Which of these steps are valid? Checking proposed lower bounds for the ³S° energy of Kr³⁰⁺

In Kr³⁰⁺, N = 6 electrons move around a fixed nucleus of charge Z = 36. In atomic units their nonrelativistic Hamiltonian is H = Σ h_i + Σ 1/r_ij, with h = −½∇² − Z/r and the second sum over the 15 pairs. We bound E, the lowest energy with total spin S = 1, orbital angular momentum L = 0 and odd parity, in the continuum and not just in a basis set. H conserves those and the z components of S and L, so we fix them all. States and levels of H always mean those of this sector. Working is shown rounded, but the final bounds have been verified in interval arithmetic from the exact integrals. Bounds on E are rounded outwards, and other bounds may be too. Some working uses unrounded values, so its last digits may not match, and a number printed as zero may only be small.

Shells and pairs
The levels of h are −Z²/2n², which is −648 for the K shell (1s) and −162 for the L shell (2s and 2p). Call everything orthogonal to them external, or X. There h ≥ −Z²/18 = −72.0. The lowest occupation of the shells is K²L⁴, with a one-electron energy of −(3/2)Z² = −1944. Its only ³S° term comes from the configuration 1s² 2s 2p³. Call it Φ. Here are the hydrogenic pair states, with the mean number of pairs that Φ has in each.
pair | number | ⟨r₁₂⟩ | ⟨1/r₁₂⟩
1s² ¹S | 1 | 0.06076 | 22.50
1s2s ¹S | 1/2 | 0.1714 | 8.346
1s2s ³S | 3/2 | 0.1739 | 6.765
1s2p ¹P° | 3/2 | 0.1419 | 9.355
1s2p ³P° | 9/2 | 0.1495 | 8.126
2s² ¹S | 0 | 0.2351 | 5.414
2s2p ¹P° | 2 | 0.1868 | 6.891
2s2p ³P° | 1 | 0.2474 | 4.781
2p² ¹S | 0 | 0.1898 | 7.805
2p² ³P | 3 | 0.2005 | 5.906
2p² ¹D | 0 | 0.1962 | 6.666
The pairs 2s² ¹S and 2p² ¹S have the same symmetry. The element between them is 0.05244 for r₁₂.

The upper bound
Summed over the pairs, the repulsion is 22.50 + (1/2)·8.346 + (3/2)·6.765 + (3/2)·9.355 + (9/2)·8.126 + 2·6.891 + 4.781 + 3·5.906 = 123.7, so the hydrogenic state has the energy −1820.3. With Z − q in place of Z in its orbitals, it has −(3/2)(Z² − q²) + 3.436(Z − q). That is least at q = 1.15, and gives E ≤ −1822.2. Hydrogenic orbitals with the separate charges 35.6 for 1s, 34.3 for 2s and 33.4 for 2p, made orthogonal in order of n, give E ≤ −1823.5.

A valid lower bound to start from
Bazley's inequality says that 1/r₁₂ ≥ Π(Π r₁₂ Π)⁻¹Π for any projector Π on pair states. For each pair we may choose Π according to where the other electrons are, since that commutes with everything that acts on the pair. Take Π to project on the KK, KL or LL pair states, whichever makes the number of K electrons 2. The resulting Hamiltonian conserves the occupation of the shells. With two K electrons, each pair within the K and L shells keeps a repulsion of 1/⟨r₁₂⟩. The exception is 2s² ¹S with 2p² ¹S, whose 2 × 2 matrix has to be inverted. That gives them 4.532 and 5.615, with −1.252 between them. All other pairs keep nothing.

Φ keeps a repulsion of 16.46 + (1/2)·5.834 + (3/2)·5.749 + (3/2)·7.047 + (9/2)·6.690 + 2·5.352 + 4.042 + 3·4.987 = 98.4, which gives an energy of −1845.6. Each other occupation that occurs in the sector has a floor under its energy.
occupation | one-electron energy ≥ | lowest term | repulsion kept | floor
K²L³X | −1854.0 | 1s² 2s² 2p with 1s² 2p³ ²P° | 66.2 | −1787.8
K²L²X² | −1764.0 | 1s² 2s² with 1s² 2p² ¹S | 43.8 | −1720.2
Of the remaining occupations that symmetry doesn't rule out, K²LX³ has the lowest floor, −1646.0.
So −1845.7 ≤ E ≤ −1823.5. Here, as exercises, are some proposals for other steps that a proof might take. We set them knowing the answers, and any of them may be wrong on purpose. An operator inequality has to hold in every state, so one test function can refute it, but only an argument can confirm it.

Proposal 1
Use Onsager's inequality, Σ 1/r_ij ≥ Σ (w∗σ)(r_i) − ½∫σ(w∗σ) − Nw(0)/2 for any charge σ, with w(r) = (1 − exp(−r²/0.097²))/r.
Check: This w is at most 1/r. The argument also needs the w-energy of the electrons minus σ to be nonnegative, so the Fourier transform of w must be nonnegative. That would make w largest at 0. But w(0) = 0, and two opposite unit charges a distance 0.097 apart have the energy w(0) − w(0.097) = −6.52. So the argument is false.

Proposal 2
Give both ψ = 2s2p ¹P° and the excited pair ψ′ = 2s3p ¹P° some repulsion, with 1/r₁₂ ≥ 5.22|ψ⟩⟨ψ| + 2.2|ψ′⟩⟨ψ′|.
Check: The mean distances are 0.1868 and 0.3796, whose inverses are 5.35 and 2.63, so each term would be valid alone. But the two states have the same symmetry, and r₁₂ has an element of size 0.0236 between them. The sum is valid exactly if the 2 × 2 matrix of r₁₂ is at most diag(1/5.22, 1/2.2). The diagonal margins are 0.00472 and 0.0749, and their geometric mean, 0.0188, has to be at least that element. So the step is false. The second coefficient would have to come down to 1/(0.3796 + 0.0236²/0.00472) = 2.01.

Proposal 3
Let the pair state ψ = 1s2p ¹P° keep more, at the price of an attraction in every other pair state: 1/r₁₂ ≥ 8.66|ψ⟩⟨ψ| − κ(1 − |ψ⟩⟨ψ|), with κ = 70.
Check: This gives up 9.355 − 8.66 = 0.695 in ψ. Test it on f = [1 + c(r₁₂ − ⟨r₁₂⟩)]ψ, which keeps the electrons further apart and has ⟨ψ|f⟩ = 1. With u = ⟨r₁₂⟩⟨1/r₁₂⟩ − 1 = 0.327, its repulsion is ⟨1/r₁₂⟩ − 2cu + c²u⟨r₁₂⟩, and its weight outside ψ is c² times the variance of r₁₂, which is 0.00447. At the worst c, 0.911, we find that ψ must give up at least 0.327²/(0.327·0.142 + 70·0.00447) = 0.298. The step passes that test, but a test is no proof. For a sufficient condition, the Schur complement shows that it is enough to give up 1/(1/Δ + κ/σ²), where Δ = ⟨1/r₁₂⟩ − 1/⟨r₁₂⟩ = 2.31 and σ² = 57.3 is the variance of 1/r₁₂. That comes to 0.604, so the step is valid.

Proposal 4
Suppose that an outer electron feels the screening potential 3.5/(r + 0.021). Make its levels exactly solvable, with 3.5/(r + 0.021) ≥ 2.8/r − 0.0059/r².
Check: Multiplied by r²(r + 0.021), this says that 0.700r² − 0.0529r + 0.000124 ≥ 0. That needs 0.0529 to be at most 2√(0.700·0.000124) = 0.0186. So the step is false. At r = 0.0378 the two sides are 59.5 and 70.0.

Proposal 5
Replace the repulsion by a simpler function, with 1/r₁₂ ≥ 22 exp(−7.2r₁₂).
Check: The function exp(7.2r)/r is least at r = 1/7.2, where it is 7.2e = 19.6. That has to be at least 22, so the step is false. Summed over the pairs of Φ, the right side has the mean 22·5.21 = 115, against the 98.4 that Bazley's inequality keeps.

Proposal 6
Let each K electron screen the others like a point charge of 1. That is, for a pair with exactly one electron in the 1s orbital, take the mean of 1/r₁₂ to be at least the other electron's mean of 1/r.
Check: An L electron has ⟨1/r⟩ = Z/4. So the KL pairs of Φ would need a repulsion of at least 72.0, and have (1/2)·8.346 + (3/2)·6.765 + (3/2)·9.355 + (9/2)·8.126 = 64.9. So the step is false, even in Φ. No positive charge would do, since an electron close to the nucleus has any large 1/r, while the potential of the 1s cloud never exceeds 36.

Proposal 7
Turn a pair term into a one-electron term. If there are n 2p electrons, the number of pairs among them is at least 1.5n − 2.
Check: There are n(n − 1)/2 pairs. In Φ that is 3, against 2.5. Completing the square for any real n would need the constant 2²/2 = 2. But n is a whole number, and 1.5n − n(n − 1)/2 is then at most 2, which it reaches at n = 2. So the step is valid.

Proposal 8
Keep part of the repulsion in all the other pair states too. With ψ = 2p² ³P, V = 1/r₁₂ and Q = 1 − |ψ⟩⟨ψ|, use V ≥ 4.99|ψ⟩⟨ψ| + 0.2QVQ.
Check: Bazley's loss Δ = 5.906 − 1/0.2005 = 0.919 is a Schur complement: it is what the coupling QVψ costs when all of QVQ is there to resist it. With only 0.8 of QVQ left, the cost is Δ/0.8 = 1.15, and it is reached by f = [1 + c(r₁₂ − ⟨r₁₂⟩)]ψ with c = 1/(0.8⟨r₁₂⟩) = 6.23. So ψ can keep up to 4.757, and the step is false.